Quantum Max Cut on a graph with 7 vertices and 13 edges

On 7 qubits, hᵢⱼ = (1 − SWAPᵢⱼ)/2 projects on a singlet. Bound the top eigenvalue λ of Σ hᵢⱼ over the 13 edges 1–2, 1–4, 2–3, 2–7, 3–4, 3–5, 3–6, 3–7, 4–5, 4–7, 5–6, 5–7, 6–7.

Bounds are rounded outwards (lower ones down, upper ones up). Percentages come from the printed bounds, and the share of λ that the matching achieves is rounded down.

Any state's score bounds λ from below. A maximum cut, {1,3,5,7} | {2,4,6}, misses 3–5, 3–7, 5–7, and scores 10/2 as a product state. Singlets on the matching 2–7, 3–6, 4–5 leave 1/4 on the other edges, and score 3 + 10/4 = 5.5.

From above, a star of d edges has Σh ≤ (d+1)/2, so the positive parts of 2⟨h⟩ − 1 form a fractional matching. Its dual, yᵢ + yⱼ ≥ 1 with y = 1/2 on every vertex, gives λ ≤ (13 + 3.5)/2 = 8.25.

Squares of Hermitian operators are nonnegative, and expand by h² = h and {hᵢⱼ, hᵢₖ} = (hᵢⱼ + hᵢₖ − hⱼₖ)/2. Images are under (3 7).
  (3 − 2(h₁₂ + h₁₄))² = 9 − 6(h₁₂ + h₁₄) − 2h₂₄, weight 10
  (5 − 3h₁₂ − 2(h₂₃ + h₂₇))² = 25 − 15h₁₂ − 11(h₂₃ + h₂₇) − 3(h₁₃ + h₁₇) − 2h₃₇, weight 13
  (8 − 3(h₂₃ + h₃₄) − 4(h₃₅ + h₃₆ + h₃₇))² = 64 − 16.5(h₂₃ + h₃₄) − 20(h₃₅ + h₃₆ + h₃₇) − 4.5h₂₄ − 6(h₂₅ + h₂₆ + h₂₇ + h₄₅ + h₄₆ + h₄₇) − 8(h₅₆ + h₅₇ + h₆₇), weight 5, 2 images
  (6 − 3(h₁₄ + h₄₅) − 2(h₃₄ + h₄₇))² = 36 − 16.5(h₁₄ + h₄₅) − 12(h₃₄ + h₄₇) − 3(h₁₃ + h₁₇ + h₃₅ + h₅₇) − 4.5h₁₅ − 2h₃₇, weight 12
  (7 − 4(h₃₆ + h₅₆ + h₆₇))² = 49 − 24(h₃₆ + h₅₆ + h₆₇) − 8(h₃₅ + h₃₇ + h₅₇), weight 2
  (3 − 2(h₃₅ + h₃₆ + h₅₆))² = 9 − 6(h₃₅ + h₃₆ + h₅₆), weight 11, 2 images
The weighted sum is ≥ 0, with constant 10×9 + 13×25 + 2×5×64 + 12×36 + 2×49 + 2×11×9 = 1783. Dropping non-edges, each coefficient of −h should reach 257:
  1–2: 10×6 + 13×15 = 255, short by 2
  1–4: 10×6 + 12×16.5 = 258
  2–3, 2–7: 13×11 + 5×16.5 + 5×6 = 255.5, short by 1.5 each
  3–4, 4–7: 5×16.5 + 5×6 + 12×12 = 256.5, short by 0.5 each
  3–5, 5–7: 5×20 + 5×8 + 12×3 + 2×8 + 11×6 = 258
  3–6, 6–7: 5×20 + 5×8 + 2×24 + 11×6 = 254, short by 3 each
  3–7: 13×2 + 2×5×20 + 12×2 + 2×8 = 266
  4–5: 2×5×6 + 12×16.5 = 258
  5–6: 2×5×8 + 2×24 + 2×11×6 = 260
Since h ≤ 1, λ ≤ (1783 + 12)/257 < 6.9845.

Diagonalization certifies 6.50020 ≤ λ ≤ 6.50021. Measured from the lower end, the stars are 27% off and these squares 7.5%. At level k of a hierarchy, a semidefinite program finds the best sum of squares of degree-k polynomials in Paulis or swaps:
  Pauli level 1 (16 moments): λ ≤ 8.8433, 36% off
  swap level 1 (81 moments): λ ≤ 6.6173, 1.8% off
  Pauli level 2 (81 moments): λ ≤ 6.5883, 1.4% off
  swap level 2 (141 moments, 0.8 s): λ ≤ 6.50021, <0.001% off

Uncertified ⟨h⟩ at swap level 1 (in brackets, the top eigenstate), for one edge of each symmetry class: 0.70 (0.64) on 1–2, 0.73 (0.72) on 1–4, 0.63 (0.65) on 2–3, 0.56 (0.60) on 3–4, 0.34 (0.20) on 3–5, 0.65 (0.71) on 3–6, 0.05 (0.00) on 3–7, 0.39 (0.43) on 4–5, 0.39 (0.39) on 5–6. The relaxation puts 7.684 on the 21 pairs within {1…7}, where a total spin ≥ 1/2 allows (7 − 1)(7 + 3)/8 = 7.5. That constraint alone gives 6.5390, closing 67% of the gap.

Total spin 7/2 scores 0. For each lower total spin S, the top eigenvalue, and its bound from swap level 1 with ⟨hS²⟩ = S(S+1)⟨h⟩ imposed:
  S = 5/2, irrep [6,1], dimension 7 − 1 = 6: 3.183; bound 3.184
  S = 3/2, irrep [5,2], dimension 21 − 7 = 14: 5.347; bound 5.356
  S = 1/2, irrep [4,3], dimension 35 − 21 = 14: 6.500; bound 6.528
Only S = 1/2 has a bound reaching λ.

By the printed squares alone, the matching achieves 5.5/6.9845 ≥ 78.7% of λ.